Bazley's bounds for two particles in a three-dimensional trap, with Lorentzian repulsion

Two particles in ℝ³ have H = ½(p₁² + p₂² + r₁² + r₂²) + V in oscillator units, with V = 30/(1 + r²) at distance r. E is the lowest level with relative angular momentum 2 (as for bosons) and an unexcited centre of mass.

Bounds are rounded outwards (lower ones down, upper ones up). Gaps come from the printed numbers.

Write the state as f(r) times the free r² exp(−r²/4). On f, H = 5 + K + V, and means ⟨…⟩ have the weight r⁶ exp(−r²/2). Here Krᵏ = k rᵏ − k(k + 5) rᵏ⁻², so Kr² = −14 + 2r² and Kr⁴ = −36r² + 4r⁴. ⟨Krᵏ⟩ = 0 gives ⟨r²⟩ = 7, ⟨r⁴⟩ = 63, ⟨r⁶⟩ = 693, ⟨r⁸⟩ = 9009 and ⟨r¹⁰⟩ = 135135.

K has eigenfunctions f₀ = 1, f₁ = 1 − (1/7)r² and f₂ = 1 − (2/7)r² + (1/63)r⁴, at 0, 2 and 4, and ⟨f₁²⟩ = ⟨1 − (2/7)r² + (1/49)r⁴⟩ = 1 − 2 + 9/7 = 2/7 and ⟨f₂²⟩ = ⟨1 − (4/7)r² + (50/441)r⁴ − (4/441)r⁶ + (1/3969)r⁸⟩ = 1 − 4 + 50/7 − 44/7 + 143/63 = 8/63. If P projects on the first n, Schwarz's inequality gives Bazley's V ≥ P(PV⁻¹P)⁻¹P. K plus this smaller operator is an n × n matrix with all other levels untouched, so its levels are lower bounds. V⁻¹ = (1 + r²)/30 needs
⟨f₀|1 + r²|f₀⟩ = ⟨1 + r²⟩ = 1 + 7 = 8
⟨f₀|1 + r²|f₁⟩ = ⟨1 + (6/7)r² − (1/7)r⁴⟩ = 1 + 6 − 9 = −2
⟨f₁|1 + r²|f₁⟩ = ⟨1 + (5/7)r² − (13/49)r⁴ + (1/49)r⁶⟩ = 1 + 5 − 117/7 + 99/7 = 24/7
⟨f₀|1 + r²|f₂⟩ = ⟨1 + (5/7)r² − (17/63)r⁴ + (1/63)r⁶⟩ = 1 + 5 − 17 + 11 = 0
⟨f₁|1 + r²|f₂⟩ = ⟨1 + (4/7)r² − (164/441)r⁴ + (8/147)r⁶ − (1/441)r⁸⟩ = 1 + 4 − 164/7 + 264/7 − 143/7 = −8/7
⟨f₂|1 + r²|f₂⟩ = ⟨1 + (3/7)r² − (202/441)r⁴ + (46/441)r⁶ − (5/567)r⁸ + (1/3969)r¹⁰⟩ = 128/63.
Normalized, V⁻¹ ≈ [[0.2667, −0.1247, 0], [−0.1247, 0.4000, −0.2000], [0, −0.2000, 0.5333]], which is inverted before rounding.
n = 1 gives the level 30/8 ≈ 3.750, but f₁ stays at 2, so only E − 5 ≥ 2.
For n = 2, inverting and adding K gives [[4.3902, 1.3689], [1.3689, 4.9268]], with lowest eigenvalue 4.6585 − √(0.2683² + 1.3689²) ≈ 3.264 < 4, so E − 5 ≥ 3.263.
For n = 3, inverting and adding K gives [[4.570, 1.754, 0.658], [1.754, 5.750, 1.406], [0.658, 1.406, 6.402]], with lowest eigenvalue 3.277 < 6, so E − 5 ≥ 3.276.

Rayleigh–Ritz in the same functions gives upper bounds. Here are the bounds on E − 5, with gaps relative to V's shift of this level, about 3.28.
n | lower | upper | gap
1 | 2.000 | 4.689 | 82%
2 | 3.263 | 3.329 | 2.0%
4 | 3.27738 | 3.27753 | 0.0046%
8 | 3.2774660 | 3.2774671 | 3.4×10⁻⁵%
16 | 3.2774667932 | 3.2774667987 | 1.7×10⁻⁷%
Inner projections and Rayleigh–Ritz on 8 powers of r, odd ones included (30 ms), give 3.2774667958 ≤ E − 5 ≤ 3.2774667983. Altogether 8.2774667958 ≤ E ≤ 8.2774667983.